Pair binding on a seven-site cluster with 16 bonds in the repulsive Hubbard model, over a range of U

The seven sites have one orbital each, and the 16 bonds are 1–2–…–7, 1–7, 2–4, 2–5, 2–6, 3–5, 3–6, 3–7, 4–6, 4–7 and 5–7. The Hamiltonian is H = −t Σ hᵢⱼ + U Σ nᵢ↑nᵢ↓, where hᵢⱼ = Σσ (c†ᵢσ cⱼσ + h.c.) hops along a bond. Here t = 1, so energies are in units of t.

E(N) is the lowest energy of this finite model with N electrons, and Δ = E(12) + E(10) − 2E(11) is negative when a pair binds. What is its sign throughout 3 ≤ U ≤ 8?

Lower bounds are rounded down (after a tiny safety margin that can shift even round values), and intervals where Δ's sign is proved are rounded inwards. Percentages come from the printed intervals.

The one-electron levels are −4.817, −0.531, 0, 1 (three times) and 2.348, so 11 free electrons leave an open shell, with five in the three orbitals at 1. Values on a grid prove nothing in between, but each E is a minimum of functions linear in U, and so is concave. It therefore lies above the chord through any two lower bounds, between their points, and below the straight line ⟨H(U)⟩ of any one trial state, whose slope is that state's number of doubly occupied sites. The lower bounds below come from verified Cholesky factorizations (the numbers of multiplets are 441 for N = 10, 147 for N = 11 and 49 for N = 12; 0.3 s in all), and the lines from the lowest state at each point, rounded upwards.

U | E(10) ≥ | line above E(10) | E(11) ≥ | line above E(11) | E(12) ≥ | line above E(12)
3 | 2.8811 | −6.458 + 3.1131U | 6.8480 | −5.4886 + 4.1123U | 10.7999 | −4.5284 + 5.1095U
4 | 5.9802 | −6.367 + 3.0869U | 10.9469 | −5.4012 + 4.0871U | 15.8975 | −4.4498 + 5.0869U
5 | 9.0573 | −6.2851 + 3.0686U | 15.0245 | −5.321 + 4.0692U | 20.9756 | −4.3749 + 5.0702U
6 | 12.1189 | −6.2127 + 3.0553U | 19.0867 | −5.2492 + 4.0561U | 26.0391 | −4.306 + 5.0576U
7 | 15.1690 | −6.1491 + 3.0455U | 23.1376 | −5.1857 + 4.0462U | 31.0916 | −4.2436 + 5.0479U
8 | 18.2106 | −6.0932 + 3.038U | 27.1799 | −5.1295 + 4.0387U | 36.1356 | −4.1875 + 5.0405U

The lines above the mean of E(10) and E(12) from U = 7 and 8 meet at U ≈ 7.51678, at a height of 25.2218. The rival chord, under E(11), is at 25.2266 there and clears both ends too, so Δ < 0 on that whole interval. The points were chosen one at a time, each near the middle of a long stretch that was still open. Using every interval's chords and the lines from its two ends, they decide this much:

point added | proved | share of the range left open
3 and 8 | Δ < 0 on (3, 3.16) and (7.77, 8) | 92%
6 | Δ < 0 on (3, 3.23), (5.69, 6.74) and (7.15, 8) | 57%
4 | Δ < 0 on (3, 4.45), (5.46, 6.74) and (7.15, 8) | 28%
5 | Δ < 0 on (3, 6.74) and (7.15, 8) | 8.2%
7 | Δ < 0 on (3, 8) | 0%

Repulsion alone thus binds a pair here: at U = 4, two copies of the cluster gain at least 0.0154 (in units of t) by holding 10 and 12 electrons instead of 11 each.